Four neutrons in the 1g9/2 shell with J = 0 and J = 2 pairing: bounds on the lowest I = 0 level

Four neutrons occupy one j = 9/2 orbit, a finite basis of 10 states, as in the simplest model of ²¹²Pb on a ²⁰⁸Pb core. In MeV,
H = −n₀ − 0.25 n₂,
where n_J counts the pairs of angular momentum J = 0, 2, …, 8. Bound E, the lowest of the two levels with total spin I = 0.

After allowing for any numerical error, bounds are rounded outwards (lower ones down, upper ones up), and the certificate's collected terms down. Gaps and percentages come from the printed numbers.

⟨H⟩ depends only on the mean n_J ≥ 0, so minimizing it under any conditions that every state obeys bounds E from below. There are 4·3/2 = 6 pairs, so E ≥ 6·(−1) = −6. Written as a sum over pairs, I² fixes X = 6 n₂ + 20 n₄ + 42 n₆ + 72 n₈ at I(I + 1) + 4·2·j(j + 1) = 198. These sum rules give −3.250, at n₀ = 13/4 and n₈ = 11/4.

The square of the rank-k multipole operator (k = 2, …, 9) can't be negative. Recoupled into pairs, it is G_k = 4 + 2 Σ R_k(J) n_J ≥ 0, with R_k(J) = −10{9/2 9/2 J; 9/2 9/2 k} (a 6j symbol). With v particles unpaired (the seniority), the quasi-spin Casimir gives n₀ = (4 − v)(8 − v)/20. The levels divide into 1 with v = 0 and 1 with v = 4, so n₀ ≤ 8/5.

Of these 9 inequalities the minimum violates five. Each step imposes the violated one that raises the bound most. Only the closest runners-up are named, and bounds come from the unrounded minima.
1. G₉ = 4 − (4862 n₀ + 2652 n₂ + 612 n₄ + 51 n₆ + n₈)/2431 is −2.50 there. Imposing G₉ ≥ 0 gives E ≥ −1.968, at n₀ ≈ 1.968, n₆ ≈ 3.078 and n₈ ≈ 0.9545. In its place, G₃ (which was −5.2) would give −2.033, n₀ ≤ 8/5 would give −2.050 and G₅ (which was −3.8) would give −2.214.
2. G₅ = 4 − (858 n₀ − 247 n₂ − 17 n₄ + 104 n₆ + 204 n₈)/429 is −1.14 there. Imposing G₅ ≥ 0 gives E ≥ −1.772, at n₀ = 8/5, n₂ = 24/35, n₆ ≈ 2.45 and n₈ ≈ 1.26. In its place, G₇ (which was −1.7) would give −1.772 and n₀ ≤ 8/5 would give −1.772.
Now all 9 hold. For a certificate, subtract the conditions with rounded multipliers, collect terms, and give all 6 pairs the lowest coefficient:
H ≥ H − 0.328 G₉ − 0.173 G₅ − 0.00112 (X − 198)
≥ −1.7823 + 0.0020 n₀ + 0.0014 n₂ + 0.0533 n₄ + 0.0017 n₆ + 0.0017 n₈
≥ −1.7823 + 6·0.0014 ≥ −1.774. The unrounded certificate, which isn't printed, proves the stronger −1.772.
Leaving out one group at a time, the linear program falls to −2.050 without the odd-rank G_k, and can spare seniority or the even-rank G_k.

Trial states in this sector bound E from above. The one of seniority 0, with n_J ≈ 1.60, 0.50, 0.90, 1.30, 1.70, gives E ≤ −1.724. One of greatest G₂, with n_J ≈ 1.50, 0.33, 1.73, 0.47, 1.97, gives E ≤ −1.585. The best I = 0 vector in 18 determinants (5 ms), with n_J ≈ 1.60, 0.53, 0.76, 1.48, 1.63, gives E ≤ −1.7286. The best vector's excess of 0.0454 MeV over −1.774 comes from the certificate's terms (multiplier times value in the unrounded state), led by 0.0519·0.762 for n₄ (87%), 0.328·0.00670 for G₉ (5%), 0.173·0.00731 for G₅ (3%) and 0.0006·1.60 for n₀ (2%).

For O of the form a†a†a† (T1) or a†a†a (T2), the three-body terms of O†O + OO† ≥ 0 cancel, which leaves 22 matrix conditions on the n_J, of size ≤ 5. Step 2 violates ten, above all T2 at rank 3/2. That one implies −103 n₀ − 47 n₂ + 255 n₄ + 93 n₆ − 67 n₈ ≥ 0, where step 2 has −54, and this cut alone gives −1.747. With all 22, a minimum (uncertified) has n_J ≈ 1.60, 0.53, 0.75, 1.50, 1.62.
conditions | E ≥ | gap | time
sum rules | −3.250 | 106% | <1 ms
linear program | −1.772 | 3.0% | <1 ms
+ T1 | −1.757 | 2.0% | 20 ms
+ T2 | −1.7291 | 0.035% | 40 ms
Gaps to the upper bound are shares of the 1.4286 MeV of binding below −0.3000, the mean energy of all states. So −1.7291 ≤ E ≤ −1.7286 MeV, with the lower bound from the T2 row, whose own certificate isn't printed.

Adding ⟨H⟩ ≤ −1.72 and extremizing each n_J encloses its mean in the true lowest state.
J | linear program | + T1, T2
0 | 1.51 to 1.60 | 1.57 to 1.60
2 | 0.48 to 0.83 | 0.48 to 0.58
4 | 0.00 to 1.00 | 0.54 to 0.98
6 | 1.17 to 2.60 | 1.20 to 1.81
8 | 1.17 to 1.75 | 1.49 to 1.74
An average state has n₀ = 2/15, so the lowest one has at least 11.7 times as many J = 0 pairs.